Barta and Temple with polynomials for a quadratic potential in a box

(a) A particle in the interval |x| < 1, with ψ = 0 on the boundary, has H = −d²/dx² + V with V = 4x² (ħ²/2m = 1). E₀ is its lowest energy among odd states. Enclose E₀.
(b) As in (a), with V = 8x².
(c) As in (a), with V = 12x².

Bounds are rounded outwards (lower ones down, upper ones up), the second level without V is rounded down, and energy variances are rounded up. Gaps and percentages come from the rounded numbers as printed.

(a) Writing ψ = xf(|x|) makes f a radial function in 3 dimensions, with ∇²f = f″ + 2f′/x and weight x². Below, x stands for |x|.

If f > 0 inside, Barta's inequality gives E₀ ≥ inf U, where U = Hf/f.

For f = (1 − x²)(1 − 3x²/7) = 1 − 10x²/7 + 3x⁴/7, Hf = 60/7 − 32x²/7 − 40x⁴/7 + 12x⁶/7, and
  (7 − 3x²)(U − 60/7) = 376x²/7 − 12x⁴ = x²(376/7 − 12x²) ≥ 0
so E₀ ≥ 60/7 > 8.571.

For f = (1 − x²)(1 − 4x²/5 + 3x⁴/10) = 1 − 9x²/5 + 11x⁴/10 − 3x⁶/10, Hf = 54/5 − 18x² + 27x⁴/5 + 22x⁶/5 − 6x⁸/5, and
  (1 − x)(1 + x)(10 − 8x² + 3x⁴)(U − 976/91) = 68/91 + 1188x²/91 − 5822x⁴/91 + 6932x⁶/91 − 12x⁸ = (x² − 1/2)²[x²(5840/91 − 12x²) + 272/91] + 19x⁴/91 ≥ 0
so E₀ ≥ 976/91 > 10.725.

Without V the second level of this sector is 4π² > 39. As
  V = 4x² ≥ 0
H's second level is E₁ ≥ 39 = ρ. If E₁ ≥ ρ, then (H − E₀)(H − ρ) ≥ 0, so a state of mean energy η < ρ and variance σ² gives Temple's bounds η − σ²/(ρ − η) ≤ E₀ ≤ η.

For f = 1 − 3x²/2 + x⁴/2, (H − 11)f = −2 + 21x²/2 − 23x⁴/2 + 2x⁶. Averaging over the normalized measure, ⟨xⁿ⟩ = 3/(n + 3). Then
  ‖f‖² = ⟨1 − 3x² + 13x⁴/4 − 3x⁶/2 + x⁸/4⟩ = 1 − 9/5 + 39/28 − 1/2 + 3/44 = 62/385
  (f, (H − 11)f) = ⟨−2 + 27x²/2 − 113x⁴/4 + 49x⁶/2 − 35x⁸/4 + x¹⁰⟩ = −2 + 81/10 − 339/28 + 49/6 − 105/44 + 3/13 = 59/15015
  ‖(H − 11)f‖² = ⟨4 − 42x² + 625x⁴/4 − 499x⁶/2 + 697x⁸/4 − 46x¹⁰ + 4x¹²⟩ = 4 − 126/5 + 1875/28 − 499/6 + 2091/44 − 138/13 + 4/5 = 4579/15015
so η = 11 + (59/15015)/(62/385) = 26657/2418 and σ² = (4579/15015)/(62/385) − (59/2418)² < 1.9. Thus E₀ ≥ 26657/2418 − 1.9/(39 − 26657/2418) > 10.956.

So 10.956 ≤ E₀ ≤ 11.025, a gap of 0.70% of the kinetic energy (9.89). Numerically (uncertified) E₀ ≈ 10.9826. On the same scale the lower bounds 8.571, 10.725 and 10.956 miss it by 24%, 2.6% and 0.27%, and the upper by 0.43%.

(b) For f = (1 − x²)(1 − 3x²/7) = 1 − 10x²/7 + 3x⁴/7, Hf = 60/7 − 4x²/7 − 80x⁴/7 + 24x⁶/7, and
  (7 − 3x²)(U − 60/7) = 572x²/7 − 24x⁴ = x²(572/7 − 24x²) ≥ 0
so E₀ ≥ 60/7 > 8.571.

For f = (1 − x²)(1 − 15x²/16 + 7x⁴/16) = 1 − 31x²/16 + 11x⁴/8 − 7x⁶/16, Hf = 93/8 − 39x²/2 + 23x⁴/8 + 11x⁶ − 7x⁸/2, and
  (1 − x)(1 + x)(16 − 15x² + 7x⁴)(U − 93/8) = 387x²/8 − 839x⁴/4 + 2059x⁶/8 − 56x⁸ = x²(x² − 1/2)²(192 − 56x²) + (75/8)x²(x² − 1/5)² ≥ 0
so E₀ ≥ 93/8 = 11.625.

As
  V = 8x² ≥ 0
H's second level is E₁ ≥ 39 = ρ.

For f = 1 − 3x²/2 + x⁴/2, (H − 12)f = −3 + 16x² − 18x⁴ + 4x⁶. Averaging over the normalized measure, ⟨xⁿ⟩ = 3/(n + 3). Then
  ‖f‖² = ⟨1 − 3x² + 13x⁴/4 − 3x⁶/2 + x⁸/4⟩ = 1 − 9/5 + 39/28 − 1/2 + 3/44 = 62/385
  (f, (H − 12)f) = ⟨−3 + 41x²/2 − 87x⁴/2 + 39x⁶ − 15x⁸ + 2x¹⁰⟩ = −3 + 123/10 − 261/14 + 13 − 45/11 + 6/13 = 139/5005
  ‖(H − 12)f‖² = ⟨9 − 96x² + 364x⁴ − 600x⁶ + 452x⁸ − 144x¹⁰ + 16x¹²⟩ = 9 − 288/5 + 156 − 200 + 1356/11 − 432/13 + 16/5 = 459/715
so η = 12 + (139/5005)/(62/385) = 9811/806 and σ² = (459/715)/(62/385) − (139/806)² < 3.96. Thus E₀ ≥ 9811/806 − 3.96/(39 − 9811/806) > 12.024.

So 12.024 ≤ E₀ ≤ 12.173, a gap of 1.5% of the kinetic energy (9.94). Numerically (uncertified) E₀ ≈ 12.0610. On the same scale the lower bounds 8.571, 11.625 and 12.024 miss it by 35%, 4.4% and 0.37%, and the upper by 1.1%.

(c) For f = (1 − x²)(1 − 3x²/7) = 1 − 10x²/7 + 3x⁴/7, Hf = 60/7 + 24x²/7 − 120x⁴/7 + 36x⁶/7, and
  (7 − 3x²)(U − 60/7) = 768x²/7 − 36x⁴ = x²(768/7 − 36x²) ≥ 0
so E₀ ≥ 60/7 > 8.571.

For f = (1 − x²)(1 − 13x²/12 + 7x⁴/12) = 1 − 25x²/12 + 5x⁴/3 − 7x⁶/12, Hf = 25/2 − 64x²/3 − x⁴/2 + 20x⁶ − 7x⁸, and
  (1 − x)(1 + x)(12 − 13x² + 7x⁴)(U − 62/5) = 6/5 + 54x² − 254x⁴ + 1634x⁶/5 − 84x⁸ = x²(x² − 1/2)²(1214/5 − 84x²) + (49/5)(x² − 67/196)² + 43/784 ≥ 0
so E₀ ≥ 62/5 = 12.4.

As
  V = 12x² ≥ 0
H's second level is E₁ ≥ 39 = ρ.

For f = 1 − 3x²/2 + x⁴/2, (H − 13)f = −4 + 43x²/2 − 49x⁴/2 + 6x⁶. Averaging over the normalized measure, ⟨xⁿ⟩ = 3/(n + 3). Then
  ‖f‖² = ⟨1 − 3x² + 13x⁴/4 − 3x⁶/2 + x⁸/4⟩ = 1 − 9/5 + 39/28 − 1/2 + 3/44 = 62/385
  (f, (H − 13)f) = ⟨−4 + 55x²/2 − 235x⁴/4 + 107x⁶/2 − 85x⁸/4 + 3x¹⁰⟩ = −4 + 33/2 − 705/28 + 107/6 − 255/44 + 9/13 = 155/3003
  ‖(H − 13)f‖² = ⟨16 − 172x² + 2633x⁴/4 − 2203x⁶/2 + 3433x⁸/4 − 294x¹⁰ + 36x¹²⟩ = 16 − 516/5 + 7899/28 − 2203/6 + 10299/44 − 882/13 + 36/5 = 3491/3003
so η = 13 + (155/3003)/(62/385) = 1039/78 and σ² = (3491/3003)/(62/385) − (25/78)² < 7.12. Thus E₀ ≥ 1039/78 − 7.12/(39 − 1039/78) > 13.043.

So 13.043 ≤ E₀ ≤ 13.321, a gap of 2.8% of the kinetic energy (10.0). Numerically (uncertified) E₀ ≈ 13.1059. On the same scale the lower bounds 8.571, 12.400 and 13.043 miss it by 45%, 7.1% and 0.63%, and the upper by 2.2%.